Moment hierarchy for the spin-2 Heisenberg model on the deltoidal trihexagonal lattice, J = (−1, 0.4)

Spins 2 sit on the infinite deltoidal trihexagonal lattice (the dual of the tiling 3.4.6.4). Its 2D cell has six sites (A, B1 to B3, C1, C2), and B1(−1,1) is B1 shifted by (−1,1) cells. Each cell's twelve bonds form two symmetry classes:
class 1, J₁ = −1: A–B1, A–B1(−1,1), A–B2, A–B2(−1,0), A–B3, A–B3(0,1) (making a connected net)
class 2, J₂ = 0.4: B1–C1, B1–C2, B2–C1(0,1), B2–C2, B3–C1, B3–C2(−1,0) (making a connected net)
H = Σ J Sᵢ·Sⱼ counts each bond once, with ħ = 1. Bound the ground-state energy per site, e.

Bounds and proved ranges are rounded outwards (lower ends down, upper ends up), and a tiny safety margin can shift even round values. Gaps and percentages come from the printed numbers.

Let c₁, c₂ be the means of ⟨S·S⟩ over each class. Then e = −c₁ + 0.4 c₂. Squares give a first bound. Their four-spin terms cancel by S×S = iS, and an unbonded pair is given its extreme S·S.
Let S be C1's spin, and L₂ the sum over B1, B2(0,−1), B3. For U = −7S − 2L₂ + iS×L₂ and V = 14 + S·L₂,
  0 ≤ U†·U + V² = 490 + 65S·L₂ + 10L₂².
On average S·L₂ = 3c₂ and L₂² ≤ 42, so 195c₂ ≥ −910.
Multiplying by 0.002051 gives e ≥ −1.86641 + R, with the remainder R = −c₁ + 0.00006 c₂ (rounded away from zero). Since c₁ ≤ 4 and c₂ ≥ −6, R ≥ −4.00036. So e ≥ −5.8668.

Any state bounds e from above. These repeat a unit along the given cell vectors, perhaps with commuting or disjoint gates on top, so that interval arithmetic can evaluate them on the infinite lattice.
optimized unit | repeated by | e ≤
six unentangled spins | (1,0) (0,1) | −5.6 + 10⁻⁶
six spins with 12 commuting gates exp(−iθSᶻSᶻ), one a bond, in local axes | (1,0) (0,1) | −5.6827
two 6-site clusters | (1,0) (1,−2) | −5.6618
one 6-site cluster joined by three 2-site gates | (1,0) (0,1) | −5.6960

The matrix ⟨P†Q⟩ over any list of operators is positive semidefinite in every state. A ground state averaged over symmetries keeps its energy, so entries can be equated under translations and 12 point operations, and many vanish or coincide by spin symmetries and time reversal. Optimizing over the remaining entries, or moments, is a semidefinite program, whose dual certificate is verified in interval arithmetic. Lists are centred on A, B1 and C1, with 1 included, and reach is the sum of an operator's sites' distances from the centre, in bonds. For example, with A, B1, B2 as sites 0 to 2, the matrix's real part, summed over components, includes
P \ Q | S₀ | S₁ | S₂ | iS₀×S₁ | iS₀×S₂
S₀ | 6 | c₁ | c₁ | −c₁ | −c₁
S₁ | c₁ | 6 | ⟨S₁·S₂⟩ | c₁ | 0
S₂ | c₁ | ⟨S₁·S₂⟩ | 6 | 0 | c₁
iS₀×S₁ | −c₁ | c₁ | 0 | 36 − c₁ − ⟨(S₀·S₁)²⟩ | 6⟨S₁·S₂⟩ − Re⟨(S₀·S₁)(S₀·S₂)⟩
iS₀×S₂ | −c₁ | 0 | c₁ | 6⟨S₁·S₂⟩ − Re⟨(S₀·S₁)(S₀·S₂)⟩ | 36 − c₁ − ⟨(S₀·S₂)²⟩

rung | operators added (how many at each centre) | moments | e ≥ | relative gap to −5.6960 | uncertified c₁, c₂ | seconds
1 | Sᵢ to reach 1 (7+5+4) | 8 | −8.4001 | 47% | 6.00, −6.00 | <0.1
2 | Sᵢ to reach 4 (73+61+40) | 94 | −8.4001 | 47% | 6.00, −6.00 | 0.1
3 | Sᵢ·Sⱼ on bonds to reach 3 (24+18+12) | 137 | −8.4001 | 47% | 6.00, −6.00 | 0.1
4 | Sᵢ×Sⱼ on bonds to reach 5 (60+44+30) | 358 | −5.7411 | 0.79% | 3.96, −4.44 | 0.6
5 | rank-2 SᵢSⱼ on bonds to reach 3 (24+18+12) | 358 | −5.7411 | 0.79% | 3.96, −4.44 | 0.7
6 | products of spins two steps apart to reach 2 (81+48+27) | 835 | −5.7230 | 0.47% | 3.96, −4.40 | 2
7 | three-spin products to reach 2 (60+24+12) | 1249 | −5.7196 | 0.41% | 3.96, −4.40 | 3
8 | Sᵢ·Sⱼ on bonds to reach 7 (120+90+60); Sᵢ×Sⱼ on bonds to reach 7 (120+90+60); rank-2 SᵢSⱼ on bonds to reach 7 (120+90+60); products of spins two steps apart to reach 4 (243+186+126); three-spin products to reach 4 (156+96+60) | 4464 | −5.7147 | 0.33% | 3.96, −4.39 | 57
Rank 2 is the symmetric traceless part of the tensor product, and pairs two steps apart get all three products. Three-spin products live on connected triples, as Sᵢ(Sⱼ·Sₖ) and Sᵢ·(Sⱼ×Sₖ). The levels of a bond require −c₁ ≥ −4, but rungs 1, 2 and 3 have −6.00, −6.00 and −6.00. Rung 4 has −3.96.

Starting from rung 7's −5.7196, each group of operators is either dropped or extended by one shell, and the extensions' gains were used to choose rung 8:
operators | e ≥ if dropped | next reach (how many) | moments | e ≥ if extended
Sᵢ | −5.7357 | 5 (115+97+73) | 1675 | −5.7188
Sᵢ·Sⱼ on bonds | −5.7227 | 5 (60+44+30) | 1425 | −5.7190
Sᵢ×Sⱼ on bonds | −5.7462 | 7 (120+90+60) | 1782 | −5.7183
rank-2 SᵢSⱼ on bonds | −5.7196 | 5 (60+44+30) | 1425 | −5.7196
products of spins two steps apart | −5.7254 | 4 (243+186+126) | 2375 | −5.7173
three-spin products | −5.7230 | 3 (132+80+48) | 1867 | −5.7172
Dropping Sᵢ×Sⱼ on bonds costs most, 0.0266 or 113% of that rung's gap.

Rung 8 raises the −5.8668 worked out above to −5.7147, with a separate certificate that isn't printed. So −5.7147 ≤ e ≤ −5.6960, which is 0.0960 to 0.1147 below the unentangled state's −5.6. Quantum Monte Carlo on 864 sites at temperature 1/20 gives an uncertified −5.7121 ± 0.0015. Minimizing and maximizing a mean under rung 7 and e ≤ −5.6960 bounds it too.
symmetry-averaged mean | rung 8, uncertified | best trial state | proved range
c₁ | 3.959 | 3.953 | 3.904 to 3.992
c₂ | −4.388 | −4.357 | −4.479 to −4.261
S·S on A–C1 (2 steps) | −4.064 | not run | −4.177 to −3.927
S·S on A–A(1,0) (2 steps) | 3.969 | not run | ≥ 3.833
S·S on A–B1(−1,0) (3 steps) | 3.933 | not run | 3.799 to 3.991
S·S on A–B1(1,0) (3 steps) | 3.906 | not run | 3.713 to 3.987
S·S on A–C1(1,0) (4 steps) | −3.881 | not run | not run

At other values of J₂, rung 7 and a state with commuting gates, its repeating unit and angles chosen afresh for each row, give these bounds, beside the rung's uncertified means:
J₂ | e ≥ | e ≤ | relative gap | c₁ | c₂ | S·S on A–C1
−0.2 | −4.8001 | −4.7999 | 0.0042% | 4.00 | 4.00 | 4.00
0 | −4.0001 | −3.9999 | 0.0050% | 4.00 | −0.28 | −0.28
0.2 | −4.8468 | −4.8273 | 0.40% | 3.98 | −4.32 | −4.11
0.6 | −6.6026 | −6.5495 | 0.81% | 3.94 | −4.43 | −4.04
0.8 | −7.4914 | −7.4220 | 0.94% | 3.93 | −4.45 | −4.01
1.2 | −9.2786 | −9.1755 | 1.1% | 3.90 | −4.48 | −3.96